Which orbitals give the best lower bound from a few operators: 5 electrons in 5 orbitals of O=CH···CH₃···CH₂CH=CH₂ with C1 1.62 Å from C5 and 2.72 Å from C8

The reacting complex O=CH···CH₃···CH₂CH=CH₂, with C1 1.62 Å from C5 and 2.72 Å from C8, in a straight line. Bond lengths in Å: C5–O 1.19. We keep 5 electrons in 5 atom-centred combinations of ROHF/6-31G orbitals of the doublet, and freeze the other 42. They are 1 = sp(C1→C5), 2 = sp(C5→C1), 3 = p(C5), 4 = p(O), 5 = sp(C8).

Let a_p and b_p remove an up and a down electron from orbital p, and E_pq = a_p†a_q + b_p†b_q. Then H = Σ h_pq E_pq + ½ Σ (pq|rs) (E_pq E_rs − δ_qr E_ps) is defined by these rounded integrals, with h_pq = h_qp and (pq|rs) = (qp|rs) = (rs|pq). Any others are set to zero. That can drop small repulsion integrals, apart from their mean field, which we add to h. With that and the rounding, this H is only a model of the active space. Energies are in millihartree.
h11 = −1651, h22 = −1969, h33 = −1798, h44 = −1735, h55 = −965, h12 = −388, h15 = 49, h25 = −7, h34 = −153
(11|11) = 739, (11|22) = 460, (11|33) = 352, (11|44) = 240, (11|55) = 203, (22|22) = 798, (22|33) = 615, (22|44) = 355, (22|55) = 141, (33|33) = 635, (33|44) = 370, (33|55) = 130, (44|44) = 820, (44|55) = 109, (55|55) = 558
(12|12) = 13, (13|13) = 2, (15|15) = 2, (23|23) = 68, (24|24) = 2, (34|34) = 5
(11|12) = 11, (11|15) = 16, (11|34) = −7, (22|12) = 18, (22|15) = 7, (22|25) = −2, (22|34) = −14, (33|15) = 4, (33|25) = −2, (33|34) = −8, (44|12) = −10, (44|34) = −17, (55|12) = −5, (55|15) = 2, (55|25) = −4
(13|23) = 3, (23|24) = −5

E₀ is the lowest energy of this finite-basis H for 5 electrons with total spin 1/2. ⟨H⟩ is linear in the moments γ_pq = ⟨E_pq⟩ and Γ(pq|rs) = ⟨E_pq E_rs⟩ − δ_qr γ_ps, the spin-free one- and two-electron reduced density matrices (RDMs). As H is real, we can take the state to be real, with γ_pq = γ_qp and Γ(pq|rs) = Γ(rs|pq) = Γ(qp|sr). Minimizing ⟨H⟩ over all values of the moments that meet a chosen set of necessary conditions is a semidefinite program, and gives a lower bound (the variational 2-RDM method, or bootstrap).

Our operators are the excitations E_pq, the triplet excitations M_pq = √6 b_p†a_q, the singlet pairs S_pq = b_q a_p + b_p a_q, the triplet pairs T_pq = √6 a_q a_p, the hole pairs S† and T†, and c_p = √2 a_p and c†. The square roots only clear fractions. Averaging a state over all directions of its spin leaves γ and Γ unchanged, so we always do so, for trial states too. Then γ and Γ determine the averages of our operators' products. Normal ordering gives
⟨E_pq†E_rs⟩ = δ_pr γ_qs + Γ(qp|rs)
⟨M_pq†M_rs⟩ = 3δ_pr γ_qs − Γ(qp|rs) − 2Γ(qs|rp)
⟨S_pq†S_rs⟩ = Γ(pr|qs) + Γ(ps|qr)
⟨T_pq†T_rs⟩ = Γ(pr|qs) − Γ(ps|qr)
For holes, add 2δ_pq w_rs + 2δ_rs w_pq − δ_ps w_rq − δ_rq w_ps to each Γ(pq|rs), where w = δ − γ.

The N-representability conditions that we impose are:
- Sum rules, two for the number of electrons and one for the total spin: Σ γ_pp = 5, Σ_r Γ(pq|rr) = 4γ_pq and Σ Γ(pq|qp) = −4.
- Box bounds: 0 ≤ γ_pp ≤ 2, 0 ≤ Γ(pp|qq) ≤ 4, and any other γ is within ±1 and Γ within ±2.
- ⟨A†A⟩ ≥ 0 for each single operator A above.
- The square O†O has ⟨O†O⟩ ≥ 0 for every real combination O of the operators in a chosen basis, so that their moment matrix ⟨A†B⟩ is positive semidefinite. It has a block for each type of operator, and the constant 1 counts as type E. Complete blocks give the P (S, T), Q (S†, T†) and G (E, M) conditions.

This H is small enough to diagonalize, so we do that first. To make a trial state, we take the main kets of the exact lowest state, and optimize and round their amplitudes. This trial state, which we don't normalize, gives an upper bound. In its kets, pq creates the singlet pair a_p†b_q† + a_q†b_p†, pp creates a_p†b_p†, and a lone p creates a_p†.
ψ = 50|12 34 5⟩ + 47|12 44 5⟩ + 42|22 44 5⟩ + 40|22 34 5⟩ + 39|11 34 5⟩ + 35|11 44 5⟩ + 21|12 33 5⟩ + 18|11 33 5⟩ + 16|22 33 5⟩ + 5|11 34 2⟩ + 5|11 44 2⟩ − 5|22 44 1⟩ − 4|22 34 1⟩ + 3|14 23 5⟩ − 3|33 44 5⟩ + 3|34 55 1⟩ + 3|34 55 2⟩ + 3|44 55 2⟩ + 2|11 33 2⟩ − 2|22 33 1⟩ + 2|44 55 1⟩
Its energy is U ≈ −6069.410, and its correlation energy, counted from the determinant of its most occupied natural orbitals, is 50. The orbitals hold 0.98, 1.03, 0.76, 1.24 and 1.00 electrons, each rounded separately. By the gap we mean U minus the lower bound, and by a gain or loss a rise or fall of the lower bound. We also solve with complete blocks beforehand, and use that bound and E₀ to judge our progress and decide when to stop.

We start with these operators in the basis:
Complete blocks: S†
The bound is then −7009.

A complete block is the same condition in any orbitals, but a few operators are not, and nor are the box bounds. We add up to 22 operators in these orbitals, and then start again in localized orbitals that span the same space. To set that budget, we made a first run in each set of orbitals, not shown here. Each could go past 10 operators while its gap was still large, but had to stop once it had 22 or more. They added 22 and 22 respectively, and both were cut off with their gaps still large. We took the smallest number, but at least 10. At each step we look for single operators or small groups that would rule out the current minimizer, and shortlist them, mainly by cheap estimates that use ψ. We try each candidate by solving again, and keep the one that raises the bound most per operator. Those that we show or work through are picked afterwards: the winner, and a sample that favours large gains and violations. Choices are made before rounding, and ties or very near ties are broken arbitrarily. Gains, losses and computed bounds follow from the rounded gaps, so a very small gain or loss shows as zero. Moments, matrix entries, weights and other diagnostics are each rounded from unrounded values, so they can disagree in the last digits, or show as zero when small. Numbers are computed in floating point unless they are called proved. Proved bounds are rounded outwards, and the windows between them come from the printed numbers, as do percentages. By the minimizer we mean the optimal moments, taken near their analytic centre if they aren't unique.

In tables, O combines the new operators, and perhaps some already in the basis, so that its square has a negative average at the minimizer.

Steps 1 to 9, showing only what we keep:
step | gap | add | O | ⟨O†O⟩ | in ψ | gain
1 | 940 | S11, S12, S15 | S11 + 0.9 S15 − 0.7 S12 | −7.3 | 0.30 | 240
2 | 700 | S22 | S22 − 0.7 S12 | −2.1 | 0.03 | 62
3 | 638 | E22, E33, E34, E55 | E34 − 0.8 E33 + 0.8 E55 − 0.7 E22 | −10 | 0.8 | 223
4 | 415 | S55 | S55 + 0.7 S15 | −2.0 | 0.16 | 43
5 | 372 | E11 | E11 − 0.9 E33 | −1.0 | 0.70 | 31
6 | 341 | E15 | E15 + 0.8 E22 + 0.5 E33 | −1.4 | 2.1 | 26
7 | 315 | S33 | S22 + 0.9 S33 − 0.8 S12 | −2.4 | 0.20 | 22
8 | 292.7 | S25 | S25 − 0.9 S55 − 0.8 S22 | −6.3 | 1.1 | 22.1
9 | 270.6 | M34, M44 | M34 + 0.7 M44 | −2.0 | 0.15 | 30.2

The dual solution is a certificate: it writes ⟨H⟩ as the bound plus nonnegative terms, such as weighted squares. A term's slack is its value in ψ, so the slacks add up to the gap and show where the bound, or ψ, falls short. In a tight certificate, an operator's square can therefore have a large weight only if the operator nearly annihilates ψ. A certificate's split into squares isn't unique, so squares that we quote in different places can come from different splits. If a square averages to −v at the minimizer, forcing it up to zero should raise the bound by about kv²/2, where k is its stiffness. A new operator often gains more than that, since it allows other squares too. One extra solve gives the stiffness of every square: 1/k = gᵀ(∇²Φ)⁻¹g, where g is the gradient of that average with respect to the independent moments, and Φ = −μ Σ log det is the interior-point solver's barrier, summed over the blocks and scalar inequalities, at the central path's point with μ = gap/200. These estimates can be a poor guide, so we leave them out at steps where box bounds account for much of the gap.

Step 10. The gap is 240.4. We try 27 candidates, and show 7.
Slack in each block or other part of the certificate, leaving out any that rounds to zero: box bounds 45, single operators 63, E 58, M 1, S 10, S† 63.
(a) The minimizer has Γ(15|22) = −1.35 (−0.09 in ψ; coefficient 14 in ⟨H⟩, counting every term with this moment). For A = E22, B = E15, C = E11 and D = 1,
⟨A†A⟩ = γ22 + Γ(22|22) = 1.43
⟨A†B⟩ = Γ(15|22) = −1.35, ⟨B†B⟩ = γ55 + Γ(15|51) = 1.65
⟨A†C⟩ = Γ(11|22) = 0.85, ⟨B†C⟩ = γ15 + Γ(11|15) = −0.70, ⟨C†C⟩ = γ11 + Γ(11|11) = 1.29
⟨A†D⟩ = γ22 = 1.01, ⟨B†D⟩ = γ15 = −0.47, ⟨C†D⟩ = γ11 = 0.99, ⟨D†D⟩ = 1
So O = A + 0.7B + 0.4C − D has ⟨O†O⟩ = −0.31, against 0.49 in ψ.
Adding the constant would give the enlarged matrix the lowest eigenvalue −0.18, whose eigenvector's square has stiffness 240, which suggests a gain of 3.9. It gains 53.4.
(b) The minimizer has Γ(15|22) = −1.35 (−0.09 in ψ; coefficient 14 in ⟨H⟩), Γ(44|44) = 0 (0.60 in ψ), γ22 = 1.01, γ44 = 0.99, γ55 = 1.03, Γ(15|44) = −0.31, Γ(15|51) = 0.62, Γ(22|22) = 0.42 and Γ(22|44) = 1.43. For O = E22 − 0.9 E44 + 0.5 E15,
⟨O†O⟩ = [γ22 + Γ(22|22)] + 0.81[γ44 + Γ(44|44)] + 0.25[γ55 + Γ(15|51)] − 1.8Γ(22|44) + Γ(15|22) − 0.9Γ(15|44) = 1.43 + 0.80 + 0.41 − 2.57 − 1.35 + 0.28 = −1.00, against 0.75 in ψ.
Adding E44 would give eigenvalue −1.0 and stiffness 110, so we expect 55. It gains 53.4.
Gains from other candidates: M33 → 19.7; S13, S23 and S24 → 25.1; S23 and S24 → 18.2; T13† and T23† → 9.0; T13†, T23† and T35† → 18.9.
We keep the constant.

Step 11. The gap is 187.0. We try 24 candidates.
Terms with most slack, taking at most one from each block: the square of E22 + 0.73 E33 − 0.55 E55 − 1.25 + … with weight 67 has 34; the square of S23 with weight 58 has 20; the square of T15† with weight 13 has 20.
The off-diagonal moments that lower the minimizer's energy most, relative to ψ, are γ15 = −0.60 (−0.08 in ψ; coefficient 98 in ⟨H⟩), γ12 = 1 (0.973 in ψ; coefficient −776 in ⟨H⟩), Γ(12|44) = 2 (1.21 in ψ; coefficient −20 in ⟨H⟩) and Γ(23|23) = −0.24 (−0.01 in ψ; coefficient 68 in ⟨H⟩).
As a check, we then solve for each operator not yet in block E, with these gains: E12 → 21.7; E13 → 0.0; E14 → 0.0; E21 → 16.4; E23 → 0.0; E24 → 0.0; E25 → 9.0; E31 → 0.0; E32 → 0.0; E35 → 0.0; E41 → 0.0; E42 → 0.0; E43 → 36.3; E44 → 0.0; E45 → 0.0; E51 → 5.5; E52 → 7.3; E53 → 0.0; E54 → 0.0.
And for each not yet in block M: M11 → 0.0; M12 → 0.0; M13 → 0.0; M14 → 0.0; M15 → 0.0; M21 → 0.0; M22 → 4.8; M23 → 0.0; M24 → 0.0; M25 → 0.0; M31 → 0.0; M32 → 0.0; M33 → 8.1; M35 → 0.0; M41 → 0.0; M42 → 0.0; M43 → 2.1; M45 → 0.0; M51 → 0.0; M52 → 0.0; M53 → 0.0; M54 → 0.0; M55 → 0.0.
The best of these is also the best of our candidates. We keep E43, which moves an electron from p(C5) to p(O).

Step 12. The gap is 150.7. We try 24 candidates, and show 9.
Slack by part: box bounds 37, single operators 56, E 21, M 2, S 11, S† 24.
(a) The minimizer has Γ(12|55) = 2 (0.97 in ψ; coefficient −10 in ⟨H⟩), γ22 = 1.02, γ55 = 1.02, Γ(12|21) = 0.84 and Γ(55|55) = 0.14. For O = E55 − 0.8 E12,
⟨O†O⟩ = [γ55 + Γ(55|55)] + 0.64[γ22 + Γ(12|21)] − 1.6Γ(12|55) = 1.16 + 1.19 − 3.20 = −0.85, against 0.48 in ψ.
Adding E12 would give eigenvalue −1.8 and stiffness 4.0, so we expect 6.5. It gains 17.0.
(b) The minimizer has Γ(12|33) = −1.00 (0.74 in ψ; coefficient 0 in ⟨H⟩), γ11 = 0.98, γ33 = 0.80, Γ(33|33) = 0.28 and Γ(33|55) = 0.88. For O = E55 − 0.9 E21 − 0.8 E33,
⟨O†O⟩ = [γ55 + Γ(55|55)] + 0.81[γ11 + Γ(12|21)] + 0.64[γ33 + Γ(33|33)] − 1.8Γ(12|55) − 1.6Γ(33|55) + 1.44Γ(12|33) = 1.16 + 1.47 + 0.69 − 3.60 − 1.41 − 1.44 = −3.13, against 0.93 in ψ.
Adding E21 would give eigenvalue −1.6 and stiffness 4.2, so we expect 5.4. It gains 21.3.
(c) The minimizer has Γ(23|24) = 0.41 (0.01 in ψ; coefficient −10 in ⟨H⟩), Γ(13|24) = −0.45 (0.01 in ψ; coefficient 0 in ⟨H⟩), Γ(14|23) = −0.45 (0.01 in ψ; coefficient 0 in ⟨H⟩), Γ(11|22) = 0.84, Γ(12|22) = 0.52, Γ(22|22) = 0.39, Γ(33|44) = 0.67 and Γ(34|43) = 0.67. For O = S22 − 0.8 S34 − 0.7 S12,
⟨O†O⟩ = 2Γ(22|22) + 0.64[Γ(33|44) + Γ(34|43)] + 0.49[Γ(11|22) + Γ(12|21)] − 3.2Γ(23|24) − 2.8Γ(12|22) + 1.12[Γ(13|24) + Γ(14|23)] = 0.78 + 0.86 + 0.82 − 1.31 − 1.46 − 1.01 = −1.32, against 0.84 in ψ.
Adding S34 would give eigenvalue −1.0 and stiffness 12, so we expect 6.0. It gains 5.0.
Gains from other candidates: E25 → 9.1; M22 → 3.4; S13, S23 and S24 → 33.4; S23 and S24 → 19.3; T13† and T23† → 7.7; T13†, T23† and T35† → 16.0.
We keep E21, which moves an electron from sp(C1→C5) to sp(C5→C1). The operator E21 − E22 takes an electron from the antibonding combination of sp(C1→C5) and sp(C5→C1), φ1 − φ2 (where φ_p is orbital p), which holds only 0.03 electrons. So its square averages to only 0.065 in ψ, against 1.6 for E21 alone. The new certificate has E21 in the square of E21 + 0.9 E11 − 0.5 E22 − 1.58 + …, with weight 71, and its cross terms with E21 supply −297 of the coefficient −776 of γ12 in ⟨H⟩.

Step 13. The gap is 129.4. We try 23 candidates, and show 11.
Terms with most slack: the square of E55 − 0.55 E33 − 0.51 E22 − 0.86 + … with weight 105 has 22; the square of S23 with weight 58 has 20; the square of T15 with weight 14 has 20.
(a) The minimizer has Γ(34|34) = 0.209 (0.27 in ψ; coefficient 5 in ⟨H⟩), γ44 = 1.184 (1.24 in ψ), Γ(33|44) = 0.666 (0.640 in ψ), γ33 = 0.787, γ34 = 0.904, Γ(34|43) = 0.67, Γ(34|44) = 0.589 and Γ(44|44) = 0.52. For O = M43 − 0.9 M44 − 0.6 M34,
⟨O†O⟩ = [3γ33 − 2Γ(33|44) − Γ(34|43)] + 0.81[3γ44 − 3Γ(44|44)] + 0.36[3γ44 − 2Γ(33|44) − Γ(34|43)] − 1.8[3γ34 − 3Γ(34|44)] + 3.6Γ(34|34) − 3.24Γ(34|44) = 0.36 + 1.61 + 0.56 − 1.70 + 0.75 − 1.91 = −0.33, against 0.032 in ψ.
Adding M43 would give eigenvalue −0.14 and stiffness 330, so we expect 3.2. It gains 3.0.
(b) The minimizer has Γ(12|51) = 0.62 (−0.09 in ψ; coefficient 0 in ⟨H⟩) and γ15 = −0.60 (−0.08 in ψ; coefficient 98 in ⟨H⟩). For A = E11, B = E12 and C = E15,
⟨A†A⟩ = γ11 + Γ(11|11) = 1.31
⟨A†B⟩ = γ12 + Γ(11|12) = 1.49, ⟨B†B⟩ = γ22 + Γ(12|21) = 1.78
⟨A†C⟩ = γ15 + Γ(11|15) = −0.87, ⟨B†C⟩ = γ25 + Γ(12|51) = 0.66, ⟨C†C⟩ = γ55 + Γ(15|51) = 1.83
So O = A − 0.8B + 0.6C has ⟨O†O⟩ = −1.0, against 0.18 in ψ.
Adding E12 would give eigenvalue −0.79 and stiffness 6.6, so we expect 2.1. It gains 30.5.
(c) The minimizer has Γ(25|33) = 2 (0.02 in ψ; coefficient −4 in ⟨H⟩), γ55 = 1.03, Γ(25|52) = −0.49 and Γ(33|33) = 0.31. For O = E25 − 0.9 E33,
⟨O†O⟩ = [γ55 + Γ(25|52)] + 0.81[γ33 + Γ(33|33)] − 1.8Γ(25|33) = 0.54 + 0.89 − 3.60 = −2.17, against 1.2 in ψ.
Adding E25 would give eigenvalue −2.0 and stiffness 3.4, so we expect 6.8. It gains 7.4.
Gains from other candidates: E52 → 7.8; M15 → 0.5; M33 → 10.7; M51 → 0.1; M52 → 0.0; S23 and S24 → 19.0; S34 → 7.1; T15 and T25 → 42.3.
We keep E12, which moves an electron from sp(C5→C1) to sp(C1→C5). The operator E12 − E11 takes an electron from the antibonding combination of sp(C5→C1) and sp(C1→C5), φ2 − φ1, which holds only 0.03 electrons. So its square averages to only 0.077 in ψ, against 1.6 for E12 alone. The new certificate has E12 in the square of E12 − 0.95 E11 + 0.65 E22 − 0.45 + …, with weight 80, and its cross terms with E12 supply −225 of the coefficient −776 of γ12 in ⟨H⟩.

Step 14. The gap is 98.9. We try 22 candidates, and show 7.
Slack by part: box bounds 8, single operators 51, E 16, M 1, S 7, S† 16.
Off the diagonal, the energy is lowered most by γ15 = −0.59 (−0.08 in ψ; coefficient 98 in ⟨H⟩), γ12 = 1 (0.973 in ψ; coefficient −776 in ⟨H⟩) and Γ(23|32) = −0.68 (−0.41 in ψ; coefficient 68 in ⟨H⟩).
add | lowest eigenvector of the enlarged matrix | eigenvalue −v | eigenvector's square in ψ | k | kv²/2 | gain
E25 | 0.6 E33 − 0.6 E25 − 0.2 E34 − 0.2 E21 + … | −1.3 | 0.18 | 4.0 | 3.4 | 10.6
E52 | 0.7 E33 − 0.6 E52 − 0.2 E34 + 0.2 E11 + … | −1.2 | 0.28 | 3.9 | 2.8 | 9.4
M11, M22, M55 | 0.6 M11 + 0.5 M22 + 0.4 M55 + 0.4 M34 + … | −2.5 | 1.0 | 8.5 | 27 | 47.2
M33 | 0.7 M44 + 0.7 M33 + 0.1 M34 | −0.16 | 0.014 | 230 | 2.9 | 4.8
S23, S24 | 0.8 S23 − 0.6 S24 | −0.92 | 0.040 | 210 | 89 | 20.6
S34 | 0.5 S34 − 0.5 S22 − 0.4 S33 + 0.4 S12 + … | −1.0 | 0.20 | 15 | 7.5 | 6.7
T24†, T45† | 0.7 T24† − 0.7 T45† | −2.8 | 1.1 | 2.6 | 10 | 5.2
We keep M11, M22 and M55.

With 22 operators added, the bound is −6121.1 and the gap is 51.7.

The sum-of-squares certificate for the conditions that we chose, rounded to rational numbers and verified in exact arithmetic, proves E₀ ≥ −6121.2. These are some of its main squares:
weight | operator | slack
138 | S12† + 0.61 S22† + 0.61 S11† + 0.07 S33† + … | 0.2
114 | S12 − 0.63 S22 − 0.59 S11 − 0.07 S33 + … | 0.2
76 | M11 + 0.98 M22 + 0.09 M55 + … | 4
The operator S12† + S11† puts an electron into the bonding combination of sp(C5→C1) and sp(C1→C5), φ2 + φ1, which already holds 1.97 electrons. So its square averages to only 0.036 in ψ, against 1.2 for S12† alone.
The operator S12 − S22 takes an electron from the antibonding combination of sp(C1→C5) and sp(C5→C1), φ1 − φ2, which holds only 0.03 electrons. So its square averages to only 0.036 in ψ, against 1.2 for S12 alone.
The sum M11 + M22 is √6 times the spin-lowering operator of sp(C1→C5) and sp(C5→C1) together, whose spins largely cancel: its square averages to 0.032 in ψ, against 1.8 for M11 alone.

With the trial state, we have proved −6121.2 ≤ E₀ ≤ −6069.4, a window of 51.8, or 1.0 times ψ's correlation energy. Our earlier diagonalization gave E₀ ≈ −6069.9, so the lower bound is off by 51.3 and the upper by 0.5.

Now take localized orbitals. In terms of the first set of orbitals χ, they are:
1 = σ(C1–C5) ≈ 0.69χ1 + 0.72χ2 − 0.05χ5
2 = π(C5–O) ≈ 0.59χ3 + 0.81χ4
3 = sp(C8) ≈ 0.09χ2 + χ5
4 = π*(C5–O) ≈ 0.81χ3 − 0.59χ4
5 = σ*(C1–C5) ≈ 0.72χ1 − 0.69χ2 + 0.08χ5
The integrals are rounded afresh, so E₀ may change a little:
h11 = −2205, h22 = −1903, h33 = −974, h44 = −1633, h55 = −1404, h13 = −48, h15 = 140, h24 = −80, h35 = 82
(11|11) = 653, (11|22) = 348, (11|33) = 171, (11|44) = 429, (11|55) = 598, (22|22) = 575, (22|33) = 118, (22|44) = 529, (22|55) = 353, (33|33) = 549, (33|44) = 127, (33|55) = 184, (44|44) = 562, (44|55) = 427, (55|55) = 596
(12|12) = 12, (13|13) = 5, (14|14) = 28, (15|15) = 152, (24|24) = 164, (25|25) = 9, (35|35) = 6, (45|45) = 23
(11|13) = 34, (11|15) = −21, (11|24) = 91, (11|35) = −25, (22|13) = 19, (22|15) = −79, (22|24) = −96, (22|35) = −21, (33|13) = −24, (33|15) = 27, (33|24) = 10, (33|35) = 34, (44|13) = 26, (44|15) = −108, (44|35) = −26, (55|13) = 28, (55|15) = −2, (55|24) = 78, (55|35) = −22
(12|14) = 18, (12|25) = −9, (12|34) = 2, (12|45) = −15, (13|15) = −11, (13|24) = 7, (13|35) = −4, (14|23) = 2, (14|25) = −14, (14|34) = 3, (14|45) = −24, (15|24) = −33, (15|35) = 13, (23|45) = −2, (24|35) = −5, (25|34) = −2, (25|45) = 13, (34|45) = −3

As before, we first diagonalize H, solve with complete blocks, and make a trial state:
ψ = 200|11 22 3⟩ − 39|11 44 3⟩ − 19|22 55 3⟩ + 7|11 24 3⟩ − 5|12 45 3⟩ + 4|44 55 3⟩ − 3|22 44 3⟩ − 2|22 33 5⟩ − 2|22 35 1⟩ + 2|22 55 1⟩ − |15 44 3⟩ − |24 55 3⟩
Its energy is U ≈ −6070.589, and its correlation energy, counted from its first ket, is 50. The orbitals hold 1.98, 1.92, 1.00, 0.08 and 0.02 electrons.

With the same starting basis, the bound is −7347.

Step 1. The gap is 1276. We try 22 candidates, and show 8.
Terms with most slack: 120(2 − Γ(13|35)) has 239; 110(2 − Γ(24|33)) has 214.
(a) The minimizer has γ24 = 1 (0.05 in ψ; coefficient −160 in ⟨H⟩) and Γ(12|41) = 2 (−0.05 in ψ; coefficient 36 in ⟨H⟩). For A = T14†, B = T12† and C = T25†,
⟨A†A⟩ = 6 − 3γ11 − 3γ44 + Γ(11|44) − Γ(14|41) = 0
⟨A†B⟩ = −3γ24 + Γ(11|24) − Γ(12|41) = −5.99, ⟨B†B⟩ = 6 − 3γ11 − 3γ22 + Γ(11|22) − Γ(12|21) = 0
⟨A†C⟩ = Γ(12|45) − Γ(15|42) = −4.00, ⟨B†C⟩ = 3γ15 + Γ(12|25) − Γ(15|22) = −0.62, ⟨C†C⟩ = 6 − 3γ22 − 3γ55 + Γ(22|55) − Γ(25|52) = 0.22
So O = A + 0.9B + 0.6C has ⟨O†O⟩ = −16, against 0.2 in ψ.
Adding T12†, T14† and T25† would constrain Γ(12|45), Γ(12|41) and γ24, whose box-bound terms have slack 73 + 33 + 13 = 119. They gain 147.
(b) The minimizer has Γ(15|33) = −2 (0.01 in ψ; coefficient 54 in ⟨H⟩), Γ(13|35) = 2 (0.01 in ψ; coefficient −8 in ⟨H⟩), Γ(11|33) = 1.80, Γ(13|31) = −0.69, Γ(33|55) = 0 and Γ(35|53) = 0. For O = T35 − 0.7 T13,
⟨O†O⟩ = [Γ(33|55) − Γ(35|53)] + 0.49[Γ(11|33) − Γ(13|31)] − 1.4[Γ(13|35) − Γ(15|33)] = 0.00 + 1.22 − 5.60 = −4.38, against 1.5 in ψ.
Adding T13 and T35 would constrain Γ(13|35) and Γ(15|33), whose box-bound terms have slack 239 + 165 = 404. They gain 334.
Gains from other candidates: E15 and E24 → 69; E15 and E33 → 262; E31 and E35 → 147; T14 and T45 → 88; T12† and T14† → 54; T13† and T35† → 158.
We keep T13 and T35.

Step 2. The gap is 942. We try 22 candidates, and show 7.
Slack by part: box bounds 721, single operators 19, S† 146, T 56.
Terms with most slack: 110(2 − Γ(24|33)) has 214; 38(2 − Γ(15|24)) has 74; 34(2 + Γ(12|45)) has 69.
Off the diagonal, the energy is lowered most by Γ(15|44) = 2 (0.00 in ψ; coefficient −216 in ⟨H⟩), Γ(11|24) = −0.99 (0.11 in ψ; coefficient 182 in ⟨H⟩) and Γ(22|24) = 0.95 (0.07 in ψ; coefficient −192 in ⟨H⟩).
add | O | ⟨O†O⟩ | in ψ | gain
E15, E24 | E15 − E24 | −3.8 | 0.12 | 70
E21, E45 | E21 + E45 | −4.0 | 0.16 | 70
E24, E33 | E24 − 0.8 E33 | −2.6 | 0.63 | 192
T15 | T15 − 0.9 T35 | −4.8 | 0.03 | 38
T12†, T14† | T12† + T14† | −12 | 0.1 | 49
T14†, T23† | T14† − T23† | −8.0 | 0.17 | 20
T14†, T25† | T14† + T25† | −7.9 | 0.36 | 68
We keep E24 and E33.

Step 3. The gap is 750. We try 22 candidates, and show 9.
(a) The minimizer has Γ(33|35) = −1.13 (0.00 in ψ; coefficient 68 in ⟨H⟩), Γ(33|33) = 0, Γ(33|55) = 0.20 and Γ(35|53) = −0.13. For O = S33 + S35,
⟨O†O⟩ = 2Γ(33|33) + [Γ(33|55) + Γ(35|53)] + 4Γ(33|35) = 0.00 + 0.07 − 4.52 = −4.45, against 0.01 in ψ.
Adding S33 and S35 gains 83.
(b) The minimizer has Γ(24|53) = 1.99 (0.00 in ψ; coefficient −10 in ⟨H⟩), γ44 = 0.12, γ55 = 0.13 and Γ(24|42) = 0.07. For O = E24 − E35,
⟨O†O⟩ = [γ44 + Γ(24|42)] + [γ55 + Γ(35|53)] − 2Γ(24|53) = 0.19 + 0.00 − 3.98 = −3.79, against 0.09 in ψ.
Adding E35 would constrain γ35, whose box-bound term has slack 68. It gains 90.
Gains from other candidates: the constant → 5; E15 → 74; E15 and E35 → 181; E44 → 18; T14 and T25 → 68; T15 → 39; T14† and T25† → 68.
We keep E15 and E35. Since E15 takes an electron from the nearly empty σ*(C1–C5), it nearly annihilates ψ, and its square averages to only 0.020 there. The new certificate has E15 in the square of E24 − 0.5 E33 − 0.44 E35 − 0.15 E15, with weight 122, and its cross terms with E15 supply −36 of the coefficient −66 of Γ(15|42) in ⟨H⟩.

Step 4. The gap is 569. We try 23 candidates, and show 10.
Off the diagonal, the energy is lowered most by Γ(15|44) = 2 (0.00 in ψ; coefficient −216 in ⟨H⟩), Γ(11|24) = −1.25 (0.11 in ψ; coefficient 182 in ⟨H⟩), Γ(15|24) = 2 (0.05 in ψ; coefficient −66 in ⟨H⟩) and Γ(22|24) = 0.64 (0.07 in ψ; coefficient −192 in ⟨H⟩).
add | O | ⟨O†O⟩ | in ψ | gain
E11 | E15 − E35 − 0.8 E11 | −3.8 | 2.5 | 123
E11, E13 | E13 − E15 + 0.6 E11 | −7.1 | 1.4 | 169
E31 | E24 + 0.8 E31 | −2.2 | 0.71 | 75
E44 | E35 − E44 | −3.9 | 0.16 | 81
E51 | E24 − 0.7 E51 | −1.7 | 1.0 | 75
M14, M54 | M14 + M54 | −6.5 | 0.21 | 84
M45, M54 | M45 − M54 | −10 | 0.3 | 23
T15 | T15 + 0.7 T13 | −4.2 | 1.5 | 46
T12†, T23† | T12† + T23† | −12 | 0.1 | 23
T13†, T35† | T13† − 0.7 T35† | −3.9 | 1.4 | 45
We keep E11, which counts the electrons in σ(C1–C5). To see why E33 and E11 go together, note that E33|11 22 3⟩ = 0.5 E11|11 22 3⟩. So this ket of ψ is annihilated by E33 − 0.5 E11. Its square averages to 0.010 in ψ, against 1.0 for E33 alone. The new certificate has E11 in the square of E15 + 0.95 E33 − 0.32 E11 − 0.3 E24 + …, with weight 84.

Step 5. The gap is 446. We try 22 candidates, and show 9.
Terms with most slack: 38(2 − Γ(15|24)) has 74; the square of S11† + 0.73 S15† + 0.67 S55† + 0.62 S22† + … with weight 33 has 64.
(a) The minimizer has Γ(13|42) = −2.00 (0.00 in ψ; coefficient 14 in ⟨H⟩) and Γ(13|24) = −1.92 (0.00 in ψ; coefficient 14 in ⟨H⟩). For A = E24, B = E13, C = E31 and D = E22,
⟨A†A⟩ = γ44 + Γ(24|42) = 0.14
⟨A†B⟩ = Γ(13|42) = −2.00, ⟨B†B⟩ = γ33 + Γ(13|31) = 0.08
⟨A†C⟩ = Γ(13|24) = −1.92, ⟨B†C⟩ = Γ(13|13) = 0.00, ⟨C†C⟩ = γ11 + Γ(13|31) = 1.01
⟨A†D⟩ = γ24 + Γ(22|24) = 1.95, ⟨B†D⟩ = Γ(13|22) = 1.00, ⟨C†D⟩ = Γ(13|22) = 1.00, ⟨D†D⟩ = γ22 + Γ(22|22) = 3.76
So O = A + 0.7B + 0.6C − 0.5D has ⟨O†O⟩ = −6.9, against 1.3 in ψ.
Adding E13, E22 and E31 would constrain γ24 and γ13, whose box-bound terms have slack 28 + 24 = 52. They gain 147, and separately they gain 46, 59 and 42.
(b) The minimizer has Γ(35|44) = 2 (0.00 in ψ; coefficient −52 in ⟨H⟩), γ44 = 0.12, γ55 = 0.07, Γ(35|53) = 0.01 and Γ(44|44) = 0. For O = E35 − E44,
⟨O†O⟩ = [γ55 + Γ(35|53)] + [γ44 + Γ(44|44)] − 2Γ(35|44) = 0.08 + 0.12 − 4.00 = −3.80, against 0.16 in ψ.
Adding E44 would constrain Γ(15|44) and Γ(35|44), whose box-bound terms have slack 56 + 8 = 64. It gains 101.
(c) The minimizer has Γ(15|44) = 2 (0.00 in ψ; coefficient −216 in ⟨H⟩), Γ(14|45) = −1.86 (0.00 in ψ; coefficient −48 in ⟨H⟩), Γ(11|44) = 0.16, Γ(14|41) = 0.00, Γ(44|55) = 0.07 and Γ(45|54) = −0.07. For O = T14 + T45,
⟨O†O⟩ = [Γ(11|44) − Γ(14|41)] + [Γ(44|55) − Γ(45|54)] + 2[Γ(14|45) − Γ(15|44)] = 0.16 + 0.14 − 7.72 = −7.42, against 0.22 in ψ.
Adding T14 and T45 would constrain Γ(15|44), whose box-bound term has slack 56. They gain 51, though neither helps alone.
Gains from other candidates: the constant → 34; E13 → 46; E31 → 42; E51 → 86; T14, T34 and T45 → 69; T12† and T23† → 23.
We keep E44, which counts the electrons in π*(C5–O).

Steps 6 to 17, showing only what we keep:
step | gap | add | O | ⟨O†O⟩ | in ψ | gain
6 | 345 | E42 | E35 − 0.6 E42 | −1.6 | 0.70 | 100
7 | 244.7 | E13 | E13 + E44 | −3.8 | 0.16 | 81.2
8 | 163.5 | E55 | E24 + E55 | −1.9 | 0.12 | 56.8
9 | 106.7 | 1 | E33 + 0.7 E35 − 0.9 | −0.069 | 0.014 | 16.2
10 | 90.5 | S44, S55 | S44 + S55 | −7.4 | 0.19 | 22.8
11 | 67.7 | E51 | E15 + 0.6 E35 + 0.3 E51 | −0.068 | 0.086 | 9.9
12 | 57.8 | S15 | S15 − 0.9 S44 | −0.48 | 0.12 | 4.6
13 | 53.2 | S35 | S35 − S44 | −3.7 | 0.16 | 4.8
14 | 48.4 | S14, S45 | S45 − 0.9 S14 | −0.66 | 0.058 | 8.2
15 | 40.2 | S25 | S25 + S45 | −0.76 | 0.027 | 6.2
16 | 34.0 | S34 | S34 − S45 | −2.6 | 0.04 | 6.9
17 | 27.10 | S22 | S44 + 0.2 S22 | −0.086 | 0.0012 | 3.74

With 22 operators added, the bound is −6093.95 and the gap is 23.36.

The sum-of-squares certificate for the conditions that we chose, rounded to rational numbers and verified in exact arithmetic, proves E₀ ≥ −6093.96. These are some of its main squares:
weight | operator | slack
89 | E24 + 0.81 E11 + 0.8 E55 − 1.7 + … | 0.5
79 | S22† + 0.21 S44† − 0.08 S15† + 0.03 S55† + … | 0.3
59 | S44 + 0.21 S22 − 0.2 S15 + 0.07 S55 + … | 0.2

With the trial state, we have proved −6093.96 ≤ E₀ ≤ −6070.58, a window of 23.38, or 47% of ψ's correlation energy. Our earlier diagonalization gave E₀ ≈ −6070.84, so the lower bound is off by 23.12 and the upper by 0.26.

Each set of orbitals has its own trial state, and complete blocks would leave them gaps of 2.952 and 2.628. So to compare them, we give how far each gap is above that:
operators added, at most | atom-centred orbitals | localized orbitals
0 | 937 | 1273
4 | 635 | 747
9 | 369 | 242.1
13 | 267.6 | 87.9
18 | 126.4 | 45.8
22 | 48.7 | 20.73